Ground-state energy of a 3:2 mixture of point ions with Z = 1 and 13 in 2 dimensions

Classical point ions of the species P and Q, with charges Z = 1 and 13, fill a plane in the proportions 3:2. The pair energy is Z_i Z_j/r. A rigid background of charge density −1 neutralizes them, so a formula unit takes the area 29. Bound E₀, the infimum of the energy per formula unit P₃Q₂ over all periodic arrangements, with any cell.

Bounds are rounded outwards (lower ones down, upper ones up). Gaps and other differences come from the printed bounds.

Write 1/r = ∫ exp(−τr²) dτ/√(πτ). Each Gaussian is nonnegative and so is its transform, so it contributes at least the larger of 0 and ½[29π/τ − 341], from the mean density and ΣZ² = 341, before the background removes the first term. They cross at τ = (29/341)π. Integrating gives Onsager's smearing bound, E₀ ≥ −2 × 341 × √(29/341) ≥ −198.89.

Neutral crystals can coexist as thick slabs, and their energies add. The table gives Ewald energies per particle. It has the pure crystals and the best compounds tried (overall or for this composition), whose free parameters are tuned within a range.
formula | structure type | if unmixed | change | value, at most
P | triangular | – | – | −1.96051
Q | triangular | – | – | −91.89362
PQ | checkerboard | −46.92707 | −0.18 | −47.10807
P₂Q | centred honeycomb | −31.93821 | −0.25 | −32.18866
P₂Q | double rows (b/a = 2) | −31.93821 | −0.25 | −32.18583
P₃Q | centred kagome | −24.44379 | −0.063 | −24.50644
P₄Q | squares in squares | −19.94713 | −0.25 | −20.19258
P₆Q | triangles in triangles | −14.80810 | −0.25 | −15.06208
The lowest combination with the right composition is (1/2) Q + (3/2) P₂Q, with E ≤ −190.795. Here P₂Q is p6mm with a = 4.162, Q at (0, 0), P at (1/3, 2/3).

More generally, replace each pair energy by a smooth h_ij(r) that is no larger. If the matrix of Fourier transforms ĥ_ij(k) is positive semidefinite, the sum of h over all pairs and self-pairs is a sum of squares over k, so keeping k = 0 alone gives E₀ ≥ [Σ n_i n_j ∫(h_ij − v_ij)/29 − Σ n_i h_ii(0)]/2, where n = 3, 2 and v_ij is the true pair energy. A semidefinite program takes h_ij as a Gaussian-smoothed pair energy plus a polynomial in r² times a Gaussian, and interval arithmetic verifies it. Its dual is the relaxed optimum, a set of neighbour shells (uncertified, and counted only above 0.02 neighbours) that no crystal need have. The table has the nearest shell of each kind of pair. Gaps are relative to the size of the upper bound.
method | P around P | Q around P | Q around Q | lower bound | gap | seconds (per Gaussian width)
Gaussians | – | – | – | −198.89 | 4.2% | –
degree 3 | 8.93 at 3.25 | 4.33 at 2.59 | – | −191.363 | 0.30% | 0.5
degree 7 | 0.13 at 1.33 | 3.46 at 2.51 | 4.96 at 3.97 | −190.987 | 0.10% | 1.1
degree 15 | 0.17 at 1.37 | 3.42 at 2.50 | 4.53 at 3.94 | −190.960 | 0.086% | 1.7
degree 25 | 0.16 at 1.37 | 3.42 at 2.50 | 4.51 at 3.93 | −190.959 | 0.086% | 3.6
So −190.959 ≤ E₀ ≤ −190.795. For comparison, Q has 6 Q around Q at 3.87; P₂Q has 3 P around P at 2.40, 3 Q around P at 2.40 and 6 Q around Q at 4.16.

Do the species mix? For one species with Z = 1 at density 1, the same method proves an energy ε of at least −1.9605158 per particle. By scaling, a fully separated state, whatever its crystals, has E ≥ Σ n Z^(3/2) ε ≥ −189.669, and the pure crystals above give E ≤ −189.668. The combination above is lower, so mixing saves between 1.126 and 1.291 per formula unit.